Spin conditions in density-matrix bounds: Tl₂, (6e, 8o)

The bond length is set to 3.14 Å. H is the Coulomb Hamiltonian of 6 electrons in the 8 natural orbitals of a CASSCF/def2-TZVP (core potential on Tl) solution, averaged equally over ³B₂u and ¹Ag, with 18 inner orbitals (4 ag, 1 b₁g, 2 b₂g, 2 b₃g, 1 au, 4 b₁u, 2 b₂u, 2 b₃u) kept full. This finite model is defined by its integrals in double precision, and its lower bounds say nothing about the continuum.

Orbitals (D2h labels; main atomic weights):
1 (ag): σ; Tl 6s 90%
2 (b₁u): σ*; Tl 6s 87%, Tl 6p 10%
3 (ag): σ; Tl 6p 94%
4 (b₂u): π; Tl 6p 99%
5 (b₁u): σ*; Tl 6p 84%, Tl 6s 10%
6 (b₃g): π*; Tl 6p 96%
7 (b₃u): π; Tl 6p 81%, non-valence 19%
8 (b₂g): π*; Tl 6p 88%, non-valence 12%

The determinant Φ with occupations |22110000⟩ and unpaired spins up lies at −343.0433 hartree. E is H's lowest triplet eigenvalue, in millihartree (mEh) from there, and −E will be called the correlation energy. How much does each way of imposing the spin tighten the lower bound, and can the bounds order the triplet and the singlet of this H?

Energy bounds are rounded outwards (lower ones down, upper ones up). The gaps and percentages that follow come from the printed numbers.

⟨H⟩ is linear in the one- and two-electron density matrices (the moments), so its minimum under conditions that every state obeys is a lower bound, here certified in interval arithmetic. The minimizing moments are called the optimum. With annihilators a, occupations n = a†a and their total N, ⟨B†B⟩ ≥ 0 for any linear combination B of monomials aa (D), a†a† (Q) or a†a (G). For aaa (T1) or a†aa (T2), the three-electron terms cancel in ⟨B†B + BB†⟩ ≥ 0. T2′ is ⟨B†B + CC†⟩ ≥ 0, where C is of type a†aa and B adds single annihilators to it.

Full CI (192 ³B₂u functions) gives a state Ψ with the leading weights |22110000⟩ 0.934, |22001100⟩ 0.015, |11110011⟩ 0.013, |21111000⟩ 0.0063, |21200100⟩ 0.0047, |20110020⟩ 0.0040 and occupations 1.967, 1.943, 0.989, 0.983, 0.029, 0.032, 0.030, 0.027. Ψ proves E ≤ −41.847 and is numerically exact, so a lower bound's gap to that is its own slack. The lowest singlet (¹Ag, led by |22200000⟩ 0.761, |22020000⟩ 0.169) is at most −28.020, the lowest quintet (⁵Au, led by |21110010⟩ 0.797, |12110001⟩ 0.139) is at most 173.3 and the lowest septet (⁷B₃u, led by |11110110⟩ 0.949, |11011101⟩ 0.051) is at most 435.7.

With only ⟨X(N − 6)⟩ = 0, for X = 1 or a†a, every spin is admitted. ⟨X(S_z − 1)⟩ = 0 admits every S ≥ 1. ⟨S²⟩ = 2 on spin-averaged moments admits mixtures, such as 2/3 singlet and 1/3 quintet (2/3×0 + 1/3×6 = 2). Those trial states give 2/3×(−28.020) + 1/3×173.3 ≈ 39.1, which is above E, so this mixture does no harm. One can also fix ⟨S²⟩ together with any S_z of the triplet. In the top component, S_z = 1, which is Ψ's and has 4 ↑ and 2 ↓ electrons, ⟨S₋S₊⟩ = 2 − 1×2 = 0, so ⟨XS₊⟩ = 0 as well.

Lower bounds on E, with gaps over the correlation energy:
imposed | moments | DQG | DQG+T1 | DQG+T1+T2′ | seconds | ⟨S²⟩ at DQG
no spin | 202 | −58.81 (41%) | −54.91 (31%) | −42.678 (2.0%) | 0.07/0.1/0.6 | 1.89
S², averaged | 202 | −58.50 (40%) | −53.43 (28%) | −42.663 (1.9%) | 0.06/0.1/0.6 | 2.00
S_z = 1 alone | 480 | −46.40 (11%) | −44.20 (5.6%) | −41.965 (0.28%) | 0.2/0.3/2.5 | 2.03
S², S_z = 0 | 480 | −57.08 (36%) | −52.31 (25%) | −42.495 (1.5%) | 0.2/0.4/2.5 | 2.00
S², S_z = 1, S₊ | 480 | −46.23 (10%) | −44.15 (5.5%) | −41.947 (0.24%) | 0.2/0.4/2.4 | 2.00

The top component closes 74% of the averaged DQG gap.

With S_z = 1 alone, the DQG optimum breaks ⟨XS₊⟩ = 0 for X = a†₃↓a₃↑.
term of XS₊ | Ψ | that optimum
a†₁↑a†₃↓a₃↑a₁↓ | 0.000 | 0.001
a†₂↑a†₃↓a₃↑a₂↓ | −0.002 | −0.003
n₃↓ − n₃↑n₃↓ | 0.005 | 0.011
a†₃↓a†₄↑a₄↓a₃↑ | −0.001 | 0.000
a†₃↓a†₅↑a₅↓a₃↑ | −0.002 | −0.002
a†₃↓a†₆↑a₆↓a₃↑ | 0.000 | 0.001
a†₃↓a†₇↑a₇↓a₃↑ | 0.000 | 0.001
a†₃↓a†₈↑a₈↓a₃↑ | 0.000 | 0.000
sum | 0.000 | 0.009

Even in the top component, the DQG optimum violates T1, for example on orbitals 4 [π], 6 [π*] and 7 [π]. For B = a₇↑a₆↑a₄↑ (braces are anticommutators), {B†, B} = n₄↑n₆↑n₇↑ + (1−n₄↑)(1−n₆↑)(1−n₇↑) = 1 − n₄↑ − n₆↑ − n₇↑ + n₄↑n₆↑ + n₄↑n₇↑ + n₆↑n₇↑ has the rounded mean 0.000 in Ψ, but −0.003 in that optimum. Alone, this inequality gains next to nothing.

There too, the DQG optimum violates T2, for example on orbitals 1 [σ], 4 [π] and 6 [π*]. For B = a†₁↑a₆↑a₄↑, {B†, B} = (1−n₁↑)n₄↑n₆↑ + n₁↑(1−n₄↑)(1−n₆↑) = n₁↑ − n₁↑n₄↑ − n₁↑n₆↑ + n₄↑n₆↑ has the mean 0.002 in Ψ, but −0.003 in that optimum. Alone, this inequality gains next to nothing.

With averaged moments, the DQG optimum violates T1, for example on orbitals 1 [σ], 2 [σ*], 3 [σ], 7 [π] and 8 [π*]. Take B₁ = a₇↓a₃↑a₁↑, B₂ = a₈↓a₃↑a₂↑ and B₃ = a₇↑a₃↓a₁↑, with {B₂†, B₃} = 0.
rounded mean of | averaged Ψ | DQG
{B₁†, B₁} = n₁↑n₃↑n₇↓ + (1−n₁↑)(1−n₃↑)(1−n₇↓) = 1 − n₁↑ − n₃↑ − n₇↓ + n₁↑n₃↑ + n₁↑n₇↓ + n₃↑n₇↓ | 0.0086 | 0.0107
{B₂†, B₂} = n₂↑n₃↑n₈↓ + (1−n₂↑)(1−n₃↑)(1−n₈↓) | 0.0108 | 0.0079
{B₃†, B₃} = n₁↑n₃↓n₇↑ + (1−n₁↑)(1−n₃↓)(1−n₇↑) | 0.0077 | 0.0046
{B₁†, B₂} = [n₃↑ + (1−n₃↑)]a†₁↑a†₇↓a₈↓a₂↑ = a†₁↑a†₇↓a₈↓a₂↑ | 0.0067 | 0.0089
{B₁†, B₃} = [n₁↑ + (1−n₁↑)]a†₃↑a†₇↓a₇↑a₃↓ = a†₃↑a†₇↓a₇↑a₃↓ | 0.0000 | 0.0066
For B = B₁ − B₂ − B₃, the last column gives ⟨B†B + BB†⟩ = 0.0107 + 0.0079 + 0.0046 − 2×0.0089 − 2×0.0066 = −0.0078, against 0.0137 in the averaged Ψ.

The singlet is bounded with averaged moments and ⟨S²⟩ = 0. With the top component's bounds and the two trial energies, that encloses its height above the triplet.
conditions | singlet ≥ | at least | at most
DQG | −42.78 | −42.78 − (−41.847) = −0.933 | −28.020 − (−46.23) = 18.210
DQG+T1 | −38.58 | −38.58 − (−41.847) = 3.267 | −28.020 − (−44.15) = 16.130
DQG+T1+T2′ | −28.523 | −28.523 − (−41.847) = 13.324 | −28.020 − (−41.947) = 13.927
DQG+T1 proves that the triplet is the lower of the two in these orbitals, and the last rung pins the splitting to a width of 0.603, or 4.4% of the trial energies' difference.